Boundary terms in a cluster bound for the Kondo–Heisenberg model on the Tasaki square lattice at n = 1

Spin-½ electrons move on an infinite two-dimensional lattice with sites A, B and C in each cell. Each site i also has a localized spin ½, labelled i′. Each cell's bonds, with the far end's cell offset in brackets, are of two types:
  α (base): A–A(1,0), A–A(0,1), with t = 1, J′ = 1
  β (teeth): A–B, A–C, B–A(1,0), C–A(0,1), with t = 2, J′ = 4
Coordination numbers are 8 for A, and 2 for B and C.

  H = Σ_bonds [−t T_ij + J′ S_i′·S_j′] + Σ_sites J_K S_i·S_i′,

with T_ij = Σ_σ (c†_iσ c_jσ + h.c.), n_i = n_i↑ + n_i↓ and S_i the spin at i. Here J_K = −2. There is n = 1 electron per site, and e is the ground-state energy per site.

Take the cluster A00 B00 C00 A01, with sites numbered 1 to 4 in that order. Sites are named by position, so B10 is site B of cell (1,0). Which equalities between the means of equivalent operators raise its lower bound on e most, starting from equal weights?

Bounds are rounded outwards (lower ones down, upper ones up). Gaps and percentages come from the printed numbers.

Averaging a ground state over the lattice's symmetries keeps its energy and gives equivalent terms equal means. The equivalent sites are B ~ C. So if a cluster operator h has the same total coefficient, for each type of term, as one cell of H − μ Σ n_i, then 3e − 3μ = ⟨h⟩, which is at least the lowest level λ of h over all sectors of particle number and Sᶻ. Each bound has its own best μ, and a cluster's means refer to a mixture of the lowest states of h with the right density. The cluster has the bonds α 14, β 12 13 34. Equal weights give
  h = −2 T_14 − (8/3)(T_12 + T_13 + T_34) − (S_1·S_1′ + S_4·S_4′) − 2(S_2·S_2′ + S_3·S_3′) + 2 S_1′·S_4′ + (16/3)(S_1′·S_2′ + S_1′·S_3′ + S_3′·S_4′) − μ[0.5(n_1 + n_4) + (n_2 + n_3)],
and e ≥ −6.9971 at μ ≈ −1.13. The largest sector has 346 states. Some of the means that should agree are (uncertified)
  T_12 1.652, T_13 0.867, T_34 1.681;
  S_1′·S_2′ −0.707, S_1′·S_3′ −0.185, S_3′·S_4′ −0.707;
  n_1 0.967, n_4 0.944;
  n_2 1.266, n_3 0.779.

Upper bounds come from trial states. Uncorrelated sites, filled at random so as to minimize just the on-site terms, have energy −0.5. A Fermi sea among frozen local spins (a net spin of 0.33 per site) gives e ≤ −4.0190. Separate strips holding 7/9 of the bonds, in matrix-product states of bond dimension 120, give e ≤ −4.1594. A gap is the distance from a lower bound to −4.1594, relative to the energy −0.5 + 4.1594 = 3.6594 gained over the uncorrelated sites.

If operators F and G are equivalent in the lattice, a multiple of F − G may be added to h, and the best one forces ⟨F⟩ = ⟨G⟩. We write X_ij = Σ_σ (c†_iσ c_jσ + h.c.) n_i,−σ and Y_ij = Σ_σ (c†_iσ c_jσ + h.c.)(n_i,−σ − n_j,−σ)². For the five types of operator whose means disagree most, among simple ones on up to three orbitals, imposing just the most violated relation gives
  n_1 T_34 − n_4 T_13, with mean 0.941: e ≥ −6.8807;
  Y_34 − Y_13, with mean 0.917: e ≥ −6.8393;
  T_34 − T_13, with mean 0.814: e ≥ −6.8209;
  n_3 S_1′·S_3′ − n_2 S_1′·S_2′, with mean 0.752: e ≥ −6.6649;
  X_21 − X_31, with mean 0.713: e ≥ −6.7493.
Each step below makes such trials and keeps the best, reoptimizing all coefficients. An arrow is a translation, and ~ another symmetry.
step | F | G | their sites | ⟨F⟩, ⟨G⟩ before | both after | lower bound | its rise as a share of the starting gap
1 | n_3 S_1′·S_3′ | n_2 S_1′·S_2′ | C00 A00 ~ B00 A00 | −0.144, −0.896 | −0.510 | −6.6649 | 12%
2 | T_34 | T_13 | C00 A01 ~ A00 C00 | 1.755, 0.735 | 1.355 | −6.4329 | 8.2%
3 | n_1 n_2 | n_3 n_4 | A00 B00 ~ C00 A01 | 0.920, 0.372 | 0.735 | −6.3963 | 1.3%
4 | n_1 S_1′·S_3′ | n_4 S_3′·S_4′ | A00 C00 ~ A01 C00 | −0.413, −0.537 | −0.450 | −6.3802 | 0.6%
5 | n_3 S_4·S_4′ | n_3 S_1·S_1′ | C00 A01 ~ C00 A00 | 0.118, 0.018 | 0.037 | −6.3624 | 0.6%
6 | Y_12 | Y_13 | A00 B00 ~ A00 C00 | 1.040, 0.915 | 0.976 | −6.3544 | 0.3%
7 | n_3 S_1′·S_2′ | n_2 S_1′·S_3′ | C00 A00 B00 ~ B00 A00 C00 | −0.500, −0.555 | −0.532 | −6.3518 | 0.1%
8 | n_1 | n_4 | A00 → A01 | 0.887, 0.812 | 0.900 | −6.3369 | 0.5%
9 | S_2·S_2′ | S_3·S_3′ | B00 ~ C00 | 0.074, 0.036 | 0.045 | −6.3291 | 0.3%

Steps 1, 3, 4, 5, 6 and 7 bring in operators that h did not contain. Rounded to three decimals, the final certificate, at μ = 0.777, adds to h
  2.652(n_3 S_1′·S_3′ − n_2 S_1′·S_2′) + 1.056(T_34 − T_13) − 0.037(n_1 n_2 − n_3 n_4) + 1.294(n_1 S_1′·S_3′ − n_4 S_3′·S_4′) + 0.882(n_3 S_4·S_4′ − n_3 S_1·S_1′) + 0.133(Y_12 − Y_13) + 1.287(n_3 S_1′·S_2′ − n_2 S_1′·S_3′) + 1.111(n_1 − n_4) + 1.158(S_2·S_2′ − S_3·S_3′).
With 0, 1, 2, … electrons the lowest levels are about −8.29, −14.70, −21.318, −21.318, −21.318, −21.318, −21.18, −17.09, −12.94. The proved minimum gives e ≥ [−21.3184 + 0.777 × 3]/3 ≥ −6.3292. A separate certificate, not shown, has less rounded coefficients, and its own minimum over all particle numbers gives −6.3291.

Optimizing the weights of H's terms imposes 8 relations and gives −6.3243. Whole families (on any orbitals, primed or not), with d_i = n_i↑ n_i↓, P_ij = c†_i↑ c†_i↓ c_j↓ c_j↑ + h.c., S_ij = ½ c†_i σ c_j + h.c. (σ being the Pauli matrices) and R_kij = c†_k↑ c†_k↓ (c_i↓ c_j↑ + c_j↓ c_i↑) + h.c., add to that:
family | more relations | lower bound | share of that gap closed
+ n_k S_i·S_j | 28 | −6.3218 | 0.1%
+ S_i·S_j | 8 | −6.3222 | 0.1%
+ d_k S_i·S_j | 28 | −6.3226 | 0.1%
+ S_k·S_ij | 10 | −6.3232 | 0.1%
+ the families on up to two orbitals together | 30 | −6.3220 | 0.1%
+ the families on up to three orbitals together | 102 | −6.3215 | 0.1%
The single families' largest mismatches at the optimized weights are n_3 S_1·S_2 −0.177 against n_2 S_1·S_3 −0.192; S_1′·S_2 −0.035 against S_3·S_4′ −0.048; d_4 S_3′·S_4′ −0.096 against d_1 S_1′·S_2′ −0.102; S_3·S_12 −0.001 against S_2·S_13 −0.018.
The families n_k T_ij, Y_ij, X_ij, n_i d_j, d_i, R_kij, d_i d_j, d_k T_ij, n_i n_j and P_ij, with 28 relations in all, gain next to nothing alone and have no row. The last row took 10 s from a warm start, and the nine chosen relations reach 99% of its gain over their starting point.

The gap 2.1621 of the best bound splits among the terms of H by the difference of their uncertified means:
term | coefficient per site | mean in the bound | in the best trial state | part of the gap
S_i·S_i′ on A | −2/3 | 0.03550 | 0.04225 | −0.005
S_i·S_i′ on B and C | −4/3 | 0.04078 | 0.12845 | −0.117
T_ij on α bonds | −2/3 | 0.11123 | 0.19632 | −0.057
S_i′·S_j′ on α bonds | 2/3 | 0.24968 | 0.09190 | −0.105
T_ij on β bonds | −8/3 | 1.38224 | 0.83529 | 1.459
S_i′·S_j′ on β bonds | 16/3 | −0.49684 | −0.31180 | 0.987

Result: −6.3215 ≤ e ≤ −4.1594, a gap of 59%. The lower bound comes from adding the families on up to three orbitals together, by a separate certificate that is not shown. The best mean-field energy found, −4.0190, is too high by 0.1404 to 2.3025.